Is there a gap in a qutrit chain with the moves 02 ↔ 10 and 11 ↔ 12?

Each site of an infinite chain has the states |0⟩, |1⟩, |2⟩, and H = Σhᵢ, where hᵢ acts on 2 consecutive sites as P₁ + P₂ + P₃, with orthogonal projectors on
P₁: 2|02⟩ − 3|10⟩
P₂: 2|11⟩ − 3|12⟩
P₃: the span of |20⟩, |21⟩
Bound Δ, the infimum of the positive spectrum over all finite defects and domain walls between zero-energy states.

All bounds are rounded outwards (lower ones down, upper ones up). The percentage width comes from the printed bounds, as does the percentage after “at least”, which is rounded down.

The moves conserve the count N(1) + N(2). Up to period 3, the repeating patterns on which no term acts are 0 and 2.

Upper bounds. H maps a finite defect in such patterns only to other shapes and positions of it, and any positive level among these is at least Δ. A search of hundreds of defects for low levels gave these examples:
- …222 1 000… and …222 02 000… form a closed class, which stays in place. On it 13H = [[22,−6], [−6,30]]. Here the lowest level is (26 − 2√13)/13 ≤ 1.446.
- …222 000… cannot move. On it H = 1.
- …000 1 000… and …000 2 000… form a closed class, which stays in place. On it 13H = [[9,−6], [−6,17]]. Here the lowest level is (13 − 2√13)/13 ≤ 0.4453.
- …000 222… reaches more than 1000 shapes. Keeping 3, 10, 40, 200, 1000 of them, always adding the narrowest neighbour (widths up to 3, 5, 7, 9, 11), and minimizing ⟨H²⟩/⟨H⟩, which ignores zero modes, gives Δ ≤ 0.286, 0.0440, 0.02635, 0.0261608, 0.0261605.

On 3 sites, h₁+h₂ splits the strings on which it acts into connected classes:
002 010 (and 1 more with this spectrum): [[4,−6], [−6,9]]/13, eigenvalues 0, 1
020 100 (and 1 more with this spectrum): [[17,−6], [−6,9]]/13, characteristic polynomial 13x² − 26x + 9, eigenvalues (13 − 2√13)/13, (13 + 2√13)/13
022 102 110 120: [[4,−6,0,0], [−6,13,−6,0], [0,−6,13,−6], [0,0,−6,22]]/13, characteristic polynomial 2197x⁴ − 8788x³ + 10725x² − 3874x + 64, eigenvalues 0.0173, 0.609, 1.39, 1.98
111 112 121 122: [[8,−6,−6,0], [−6,13,0,−6], [−6,0,22,0], [0,−6,0,9]]/13, characteristic polynomial 2197x⁴ − 8788x³ + 10985x² − 4394x + 324, eigenvalues 0.0944, 0.576, 1.42, 1.91
200 (and 3 more with this spectrum): 1
202 210 (and 1 more with this spectrum): [[17,−6], [−6,22]]/13, eigenvalues 1, 2

Lower bounds. Let εₘ be the least nonzero level of m consecutive terms with open ends. Terms more than 1 apart commute, so their products are ≥ 0, and ‖h‖ ≤ 1. Squaring the block and adding its translates, as Knabe did, then gives Δ ≥ (mεₘ − 1)/(m − 1), which no length below makes positive. More flexibly, a semidefinite program makes Σᵢⱼhᵢhⱼ/(m − |i − j|) − γΣhᵢ/m + Y⊗1 − 1⊗Y ≥ 0 on the block, where Y acts on the excited states of m − 1 terms, within each class of strings that they connect. Over all translates Y cancels and only distant products are missing, so H² ≥ γH and Δ ≥ γ.
m | largest matrix | εₘ ≥ | in the class of | unknowns in Y | γ | seconds
2 | 4 | 0.0173 | 022 | 4 | fails (≈ −0.39) | 0.01
3 | 8 | 0.0173 | 0022 | 38 | 0.0141 | 0.07
4 | 16 | 0.0173 | 00022 | 190 | 0.0248 | 0.2
5 | 32 | 0.0173 | 000022 | 896 | 0.02603 | 1
6 | 64 | 0.0173 | 0000022 | 4264 | 0.0261507 | 16
7 | 128 | 0.0173 | 00000022 | – | not run | 0.5
8 | 256 | 0.0173 | 000000022 | – | not run | 1

What mattered at m = 5. Each version of that inequality is limited by a worst block state (uncertified), whose products at distance 0, 1, … add up to about the best γ, in units of its energy. With Y = 0 it has ≈0, ≈0, ≈0, 50, 50% of its energy on successive terms, whereas Y forces equal shares.
version | % of its energy in the leading parts of h | products by distance | γ
Y = 0 | P₂: 46, P₃: 33, P₁: 21 | 1.000, −1.228, ≈0, ≈0, ≈0 | none
no products beyond distance 1 | P₁: 45, P₂: 35, P₃: 20 | 1.000, −1.057 | none
full | P₁: 46, P₂: 33, P₃: 21 | 1.0000, −1.0378, 0.0559, 0.0072, 0.0008 | 0.02603

So 0.0261507 ≤ Δ ≤ 0.0261605, a width of 0.037% of the upper bound. The level ε₈ ≤ 0.0174, with ≈0, ≈0, ≈0, ≈0, ≈0, ≈0, 50, 50% of its energy on successive terms, lies at least 33% below Δ: the ends put it inside the bulk gap.